Ising chain of four spins with a mode that reaches three spins

With Pauli matrices X, Y, Z, and no cut-off on the quanta, whose energy is the unit,
H = h + a†a + gV(a + a†), g = 0.3,
h = Z₁ + Z₂ + Z₃ + Z₄ − 0.25(Z₁Z₂ + Z₂Z₃ + Z₃Z₄),
V = X₁ + X₃ + X₄.
Enclose the lowest energy E.

Bounds, which may include a small safety margin, are rounded outwards (lower ones down, upper ones up). Gaps come from the printed numbers.

h has the lowest level −4.750. With |A|² = A†A, dropping |a + gV|² leaves h − 0.09V² ≥ −5.041, where
V² = 3 + 2(X₁X₃ + X₁X₄ + X₃X₄).
The bound ignores the commutators
C = [h, V] = 2i(Y₁ + Y₃ + Y₄) − 0.5i(Y₁Z₂ + Z₂Y₃ + Y₃Z₄ + Z₃Y₄),
D = [V, C] = −4(Z₁ + Z₃ + Z₄) + Z₁Z₂ + Z₂Z₃ − 2(Y₃Y₄ − Z₃Z₄),
C†C = 13 − 4Z₂ − 2(Z₃ + Z₄) + 8.5Y₁Y₃ + 8(Y₁Y₄ + Y₃Y₄) + 0.5(Z₂Z₄ + X₃X₄) − 4Y₁Z₂Y₃ − 2(Y₁Z₂Y₄ + Y₁Y₃Z₄ + Y₁Z₃Y₄ + Z₂Y₃Y₄) + 0.5(Y₁Z₂Y₃Z₄ + Y₁Z₂Z₃Y₄).

Eigenstates have ⟨[H, Va]⟩ = ⟨(C − V)a − gV²⟩ = 0. Adding cg times this and its adjoint turns the square into |a + g(1 − c)V − gcC|², and leaves h − g²[(1 + c²)V² − c(1 − c)D + c²C†C]. Its lowest level, a lower bound on E for any c, is at least −4.931 at c = 0.1, −4.902 at 0.15, −4.891 at 0.2, −4.897 at 0.25 and −4.922 at 0.3 (near the best of eleven values tried, 8 ms in all). For c = 0.2 the operator is
h − 0.0936V² + 0.0144D − 0.0036C†C = −0.3276 + 0.9424Z₁ + 1.0144Z₂ + 0.9496(Z₃ + Z₄) − 0.2356(Z₁Z₂ + Z₂Z₃) − 0.1872(X₁X₃ + X₁X₄) − 0.0306Y₁Y₃ − 0.0288Y₁Y₄ − 0.0018Z₂Z₄ − 0.189X₃X₄ − 0.0576Y₃Y₄ − 0.2212Z₃Z₄ + 0.0144Y₁Z₂Y₃ + 0.0072(Y₁Z₂Y₄ + Y₁Y₃Z₄ + Y₁Z₃Y₄ + Z₂Y₃Y₄) − 0.0018(Y₁Z₂Y₃Z₄ + Y₁Z₂Z₃Y₄).

The adiabatic bound works with the coordinate q = (a + a†)/2 instead. The zero-point energy of an oscillator of frequency κ gives a†a ≥ (1 − κ²)q² − (1 − κ)/2, and what is left can be minimized at each q. The lowest level of h + 0.6qV is concave in q, so it lies above its chords, and its slope is at most 1.8 in size. At q = 0, ±0.2, …, ±1.2 it is at least −4.751, −4.767, −4.815, −4.895, −5.004, −5.141, −5.303. With κ = 0.7 the worst piece is −4.751 − 0.08q + 0.51q² − 0.15, at q ≈ 0.078, so E ≥ −4.905. A finer and wider grid gives −4.876 at κ = 0.75, and a coherent state at q = 0 gives E ≤ −4.749.

Ritz gives −4.8238 with 1 quantum, −4.8318 with 2 and −4.8329078 with 4. From below, E ≥ x if every 16×16 pivot Fₙ = h + n − x − (n + 1)g²VFₙ₊₁⁻¹V is positive, where a completed square shows Fₙ ≥ n/2 for large n. With that and Ritz at 16 quanta, E is in [−4.8329167, −4.8329166] (30 ms). Relative to the shift from h's level (≈ 0.0829) the gaps are 251% (square), 70% (commutator) and 52% (adiabatic).

uncertified means | h | V² | D | C†C
lowest level at c = 0 | −4.73 | 3.48 | 16.07 | 18.73
at c = 0.2 | −4.74 | 3.39 | 16.06 | 19.24
Ritz state, with ⟨a†a⟩ ≈ 0.034 | −4.68 | 3.25 | 15.70 | 21.20

As g varies, with the lower bounds on the left:
g | square | commutator (c) | adiabatic (κ) | E | coherent state
0.075 | −4.767 | −4.759 (0.2) | −4.758 (0.985) | [−4.755, −4.754] | −4.749
0.15 | −4.819 | −4.783 (0.2) | −4.781 (0.94) | [−4.769, −4.768] | −4.749
0.225 | −4.909 | −4.826 (0.2) | −4.811 (0.88) | [−4.795, −4.794] | −4.749
0.3 | −5.041 | −4.891 (0.2) | −4.876 (0.75) | [−4.833, −4.832] | −4.749
0.45 | −5.473 | −5.118 (0.2) | −5.068 (0.4) | [−4.978, −4.977] | −4.749
0.6 | −6.226 | −5.622 (0.2) | −5.745 (0.1) | [−5.420, −5.419] | −5.270